A wire network of eight cells at flux 1/4 per square

· · · 1 1
· · 2 1 ·
3 3 3 4 5
6 6 7 · ·
6 8 · · ·

Equal digits mark the unit squares of one cell, and thin wires follow the cells' outlines. With f = 1/4 flux quanta per square, bound the lowest eigenvalue λ of (−i d/ds − a)², where a is the vector potential along a wire and junctions are Kirchhoff. In a superconductor, λ sets the Little–Parks shift of Tc.

Bounds are rounded outwards (lower ones down, upper ones up). Percentages come from the printed bounds.

From the picture's lower left corner, the junctions are at A(3, 4), B(2, 3), C(3, 3), D(4, 3), E(0, 2), F(2, 2), G(3, 2), H(4, 2), I(2, 1), J(1, 0). A ring of length P whose flux is δ from an integer costs at least (2πδ/P)². Share out each wire's kinetic energy among rings:

cells enclosed | wires | P | flux | level | share | share×level ≥
1 | AC AD CD | 8 | 3/4 | π²/256 | 1/2 | 0.0192
3 | BC BE CG EF FG | 8 | 3/4 | π²/256 | 1/4 | 0.0096
5 | DH DH′ | 4 | 1/4 | π²/64 | 1/4 | 0.0385
6 | EF EJ FI IJ′ | 8 | 3/4 | π²/256 | 1/2 | 0.0192
7 | FG FI GI | 4 | 1/4 | π²/64 | 1/4 | 0.0385
8 | IJ IJ′ | 4 | 1/4 | π²/64 | 1/4 | 0.0385
3, 6 | BC BE CG EJ FG FI IJ′ | 12 | 3/2 | π²/144 | 1/4 | 0.0171
1, 2, 4, 5 | AB AD BC CG DH′ GH | 14 | 3/2 | π²/196 | 1/2 | 0.0251
2, 3, 4, 5 | AB AC BE CD DH′ EF FG GH | 14 | 3/2 | π²/196 | 1/4 | 0.0125
2, 3, 4, 6, 7, 8 | AB AC BE CD DH EJ GH GI IJ | 16 | 5/2 | π²/256 | 1/4 | 0.0096

No wire's shares may exceed 1 in all, and each wire collects share×level from every ring through it. The phase θ is for later.

wire | cells beside it | ℓ | θ = 2πf∫x dy | share used | cost per probability
AB | 2 | 2 | −π | 1 | 0.0251 + 0.0125 + 0.0096 = 0.0472
AC | 1, 2 | 1 | −3π/2 | 1 | 0.0192 + 0.0125 + 0.0096 = 0.0413
AD | 1 | 6 | −3π | 1 | 0.0192 + 0.0251 = 0.0443
BC | 2, 3 | 1 | 0 | 1 | 0.0096 + 0.0171 + 0.0251 = 0.0518
BE | 3 | 3 | 0 | 1 | 0.0096 + 0.0171 + 0.0125 + 0.0096 = 0.0488
CD | 1, 4 | 1 | 0 | 1 | 0.0192 + 0.0125 + 0.0096 = 0.0413
CG | 3, 4 | 1 | −3π/2 | 1 | 0.0096 + 0.0171 + 0.0251 = 0.0518
DH | 4, 5 | 1 | −2π | 1/2 | 0.0385 + 0.0096 = 0.0481
DH′ | 5 | 3 | −5π/2 | 1 | 0.0385 + 0.0251 + 0.0125 = 0.0761
EF | 3, 6 | 2 | 0 | 1 | 0.0096 + 0.0192 + 0.0125 = 0.0413
EJ | 6 | 3 | 0 | 1 | 0.0192 + 0.0171 + 0.0096 = 0.0459
FG | 3, 7 | 1 | 0 | 1 | 0.0096 + 0.0385 + 0.0171 + 0.0125 = 0.0777
FI | 6, 7 | 1 | −π | 1 | 0.0192 + 0.0385 + 0.0171 = 0.0748
GH | 4 | 1 | 0 | 1 | 0.0251 + 0.0125 + 0.0096 = 0.0472
GI | 7 | 2 | −3π/2 | 1/2 | 0.0385 + 0.0096 = 0.0481
IJ | 8 | 2 | −π | 1/2 | 0.0385 + 0.0096 = 0.0481
IJ′ | 6, 8 | 2 | −π/2 | 1 | 0.0192 + 0.0385 + 0.0171 = 0.0748

The cheapest wire bounds the whole, so λ ≥ 0.0413, set by AC, CD and EF. From above, London's trial state has constant modulus. If its phase winds (1, 0, 1, 0, 0, 1, 0, 0) times around the cells, its loop currents 2πj obey Kirchhoff's equations, with lengths as resistances and winding − flux as the source:

8j₁ − j₂ − j₄ = 1 − 3/4
−j₁ + 4j₂ − j₃ = −1/4
−j₂ + 8j₃ − j₄ − 2j₆ − j₇ = 1 − 3/4
−j₁ − j₃ + 4j₄ − j₅ = −1/4
−j₄ + 4j₅ = −1/4
−2j₃ + 8j₆ − j₇ − 2j₈ = 1 − 3/4
−j₃ − j₆ + 4j₇ = −1/4
−2j₆ + 4j₈ = −1/4

Thus j ≈ (0.014666, −0.056131, 0.010809, −0.076540, −0.081635, 0.012862, −0.056582, −0.056069), and Σj×(right side) ≈ 0.09132. Times 4π², over the total length 33, this gives λ ≤ 0.1093. The windings (1, 0, 1, 0, 1, 1, 0, 0) give the next-lowest value, 0.2346.

Solving on each wire gives an exact count. The levels below k² number Σ⌊kℓ/π⌋ plus the negative pivots of the Hermitian matrix with diagonal Σ cot kℓ and off-diagonals −Σexp(iθ)/sin kℓ.

Here every kℓ is below π, so only the pivots count.

k | pivots, A to J | count
0.2971 | 4.53, 4.85, 7.71, 4.98, 2.56, 6.77, 7.13, 2.70, 4.16, 0.0060 | 0
0.2972 | 4.53, 4.85, 7.71, 4.98, 2.56, 6.76, 7.13, 2.69, 4.15, −0.00095 | 1

The count gives 0.088268 ≤ λ ≤ 0.088328. The rings reach 47% of that upper bound, and London's exceeds it by 24%.

The three methods at this and other fields:

flux f | rings' bound, best shares | λ | London's bound | windings
1/12 | 0.0337 | 0.0656 to 0.0657 | 0.0800 | (0, 0, 0, 0, 0, 0, 0, 0)
1/6 | 0.0566 | 0.122 to 0.123 | 0.142 | (1, 0, 0, 0, 0, 1, 0, 0)
1/4 | 0.0427 | 0.088268 to 0.088328 | 0.110 | (1, 0, 1, 0, 0, 1, 0, 0)
1/3 | 0.0369 | 0.132 to 0.133 | 0.232 | (1, 0, 1, 0, 0, 1, 0, 0)
5/12 | 0.0455 | 0.167 to 0.168 | 0.331 | (1, 0, 1, 1, 0, 2, 0, 0)
1/2 | 0.106 | 0.168 to 0.169 | 0.368 | (2, 0, 2, 0, 1, 2, 0, 0)